A Jastrow factor for the transverse-field Ising model on an open chain of seven sites

Each site has a spin ½ with Pauli matrices X, Y, Z, and a string is a product of these. Enclose the lowest eigenvalue E₀ of
  (a) H = −3Z₁Z₂ + Z₂Z₃ + 2Z₃Z₄ + 2Z₄Z₅ + Z₅Z₆ − 3Z₆Z₇ − 2X₁ − 2X₂ − 2X₃ − 2X₄ − 2X₅ − 2X₆ − 2X₇
  (b) H = −3Z₁Z₂ − 2Z₂Z₃ + 3Z₃Z₄ + 3Z₄Z₅ − 2Z₅Z₆ − 3Z₆Z₇ − 4X₁ − 4X₂ − 4X₃ − 4X₄ − 4X₅ − 4X₆ − 4X₇

Bounds are rounded outwards (lower ones down, upper ones up). Percentages come from the rounded numbers as printed.

(a) Call a bond broken if its ZZ term is positive, and let ψ be the product of a factor x for each broken bond. No off-diagonal element of H is positive, so the least value of Hψ/ψ is a lower bound (Barta). Flipping a spin multiplies ψ by x for each of its bonds that breaks, and by 1/x for each that heals. Divide the size of each ZZ coupling into shares for its first and second site. Then Hψ/ψ is a sum over sites of a field term, the coefficient of X times those factors, and a bond term, the shares of the broken bonds minus those of the others. Each site can be minimized separately. Take
bond | x | shares of its two sites
1–2 | 1/2 | 3/2, 3/2
2–3 | 4/5 | 3/4, 1/4
3–4 | 2/3 | 1, 1
4–5 | 2/3 | 1, 1
5–6 | 4/5 | 1/4, 3/4
6–7 | 1/2 | 3/2, 3/2
Each line names a site's bonds, and gives its field term plus its bond term for every pattern, in binary order with 1 for broken (00, 01, 10, 11 for two bonds):
  sites 1 (1–2) and 7 (6–7), x = (1/2), shares (3/2): −1 − 3/2, −4 + 3/2; least −5/2
  site 2 (1–2, 2–3), x = (1/2, 4/5), shares (3/2, 3/4): −4/5 − 9/4, −5/4 − 3/4, −16/5 + 3/4, −5 + 9/4; least −61/20
  site 3 (2–3, 3–4), x = (4/5, 2/3), shares (1/4, 1): −16/15 − 5/4, −12/5 + 3/4, −5/3 − 3/4, −15/4 + 5/4; least −5/2
  site 4 (3–4, 4–5), x = (2/3, 2/3), shares (1, 1): −8/9 − 2, −2, −2, −9/2 + 2; least −26/9
  site 5 (4–5, 5–6), x = (2/3, 4/5), shares (1, 1/4): −16/15 − 5/4, −5/3 − 3/4, −12/5 + 3/4, −15/4 + 5/4; least −5/2
  site 6 (5–6, 6–7), x = (4/5, 1/2), shares (3/4, 3/2): −4/5 − 9/4, −16/5 + 3/4, −5/4 − 3/4, −5 + 9/4; least −61/20
So E₀ ≥ −5/2 − 61/20 − 5/2 − 26/9 − 5/2 − 61/20 − 5/2 = −1709/90 ≥ −18.9889.

For an upper bound, take these blocks side by side (unnormalized, with Z = 1 on ↑):
  2|↑↑⟩ + |↑↓⟩ + |↓↑⟩ + 2|↓↓⟩ on sites 1 and 2, with ⟨X₁⟩ = ⟨X₂⟩ = 4/5, ⟨Z₂⟩ = 0, ⟨Z₁Z₂⟩ = 3/5
  2|↑↑↑⟩ + 3|↑↑↓⟩ + 5|↑↓↑⟩ + 3|↑↓↓⟩ + 3|↓↑↑⟩ + 6|↓↑↓⟩ + 3|↓↓↑⟩ + 2|↓↓↓⟩ on sites 3, 4 and 5, with ⟨X₃⟩ = ⟨X₅⟩ = 6/7, ⟨Z₃⟩ = ⟨Z₅⟩ = −11/105, ⟨X₄⟩ = 16/21, ⟨Z₃Z₄⟩ = ⟨Z₄Z₅⟩ = −53/105
  2|↑↑⟩ + |↑↓⟩ + |↓↑⟩ + 2|↓↓⟩ on sites 6 and 7, with ⟨X₆⟩ = ⟨X₇⟩ = 4/5, ⟨Z₆⟩ = 0, ⟨Z₆Z₇⟩ = 3/5
A term's mean is the product of its parts' means in the blocks. This gives ⟨H⟩ = −3·(3/5) + 2·(−53/105) + 2·(−53/105) − 3·(3/5) − 2·(4/5) − 2·(4/5) − 2·(6/7) − 2·(16/21) − 2·(6/7) − 2·(4/5) − 2·(4/5) = −594/35 ≤ −16.9714.

Hence −18.9889 ≤ E₀ ≤ −16.9714, a gap of 12% of the trial energy's depth below the spectrum's mean (at 0). Numerically (uncertified) E₀ ≈ −17.3430, so the lower bound has 82% of the slack.

(b) Take
bond | x | shares of its two sites
1–2 | 2/3 | 3/2, 3/2
2–3 | 4/5 | 5/4, 3/4
3–4 | 3/4 | 7/4, 5/4
4–5 | 3/4 | 5/4, 7/4
5–6 | 4/5 | 3/4, 5/4
6–7 | 2/3 | 3/2, 3/2
The site terms are
  sites 1 (1–2) and 7 (6–7), x = (2/3), shares (3/2): −8/3 − 3/2, −6 + 3/2; least −9/2
  site 2 (1–2, 2–3), x = (2/3, 4/5), shares (3/2, 5/4): −32/15 − 11/4, −10/3 − 1/4, −24/5 + 1/4, −15/2 + 11/4; least −293/60
  site 3 (2–3, 3–4), x = (4/5, 3/4), shares (3/4, 7/4): −12/5 − 5/2, −64/15 + 1, −15/4 − 1, −20/3 + 5/2; least −49/10
  site 4 (3–4, 4–5), x = (3/4, 3/4), shares (5/4, 5/4): −9/4 − 5/2, −4, −4, −64/9 + 5/2; least −19/4
  site 5 (4–5, 5–6), x = (3/4, 4/5), shares (7/4, 3/4): −12/5 − 5/2, −15/4 − 1, −64/15 + 1, −20/3 + 5/2; least −49/10
  site 6 (5–6, 6–7), x = (4/5, 2/3), shares (5/4, 3/2): −32/15 − 11/4, −24/5 + 1/4, −10/3 − 1/4, −15/2 + 11/4; least −293/60
So E₀ ≥ −9/2 − 293/60 − 49/10 − 19/4 − 49/10 − 293/60 − 9/2 = −1999/60 ≥ −33.3167.

For an upper bound, take these blocks side by side:
  3|↑↑⟩ + 2|↑↓⟩ + 2|↓↑⟩ + 3|↓↓⟩ on sites 1 and 2, with ⟨X₁⟩ = ⟨X₂⟩ = 12/13, ⟨Z₂⟩ = 0, ⟨Z₁Z₂⟩ = 5/13
  3|↑↑↑⟩ + 4|↑↑↓⟩ + 6|↑↓↑⟩ + 4|↑↓↓⟩ + 4|↓↑↑⟩ + 6|↓↑↓⟩ + 4|↓↓↑⟩ + 3|↓↓↓⟩ on sites 3, 4 and 5, with ⟨X₃⟩ = ⟨X₅⟩ = 72/77, ⟨Z₃⟩ = ⟨Z₅⟩ = 0, ⟨X₄⟩ = 68/77, ⟨Z₃Z₄⟩ = ⟨Z₄Z₅⟩ = −27/77
  3|↑↑⟩ + 2|↑↓⟩ + 2|↓↑⟩ + 3|↓↓⟩ on sites 6 and 7, with ⟨X₆⟩ = ⟨X₇⟩ = 12/13, ⟨Z₆⟩ = 0, ⟨Z₆Z₇⟩ = 5/13
This gives ⟨H⟩ = −3·(5/13) + 3·(−27/77) + 3·(−27/77) − 3·(5/13) − 4·(12/13) − 4·(12/13) − 4·(72/77) − 4·(68/77) − 4·(72/77) − 4·(12/13) − 4·(12/13) ≤ −30.1938.

Hence −33.3167 ≤ E₀ ≤ −30.1938, a gap of 10% of the trial energy's depth below the spectrum's mean (at 0). Numerically E₀ ≈ −30.7769, so the lower bound has 81% of the slack.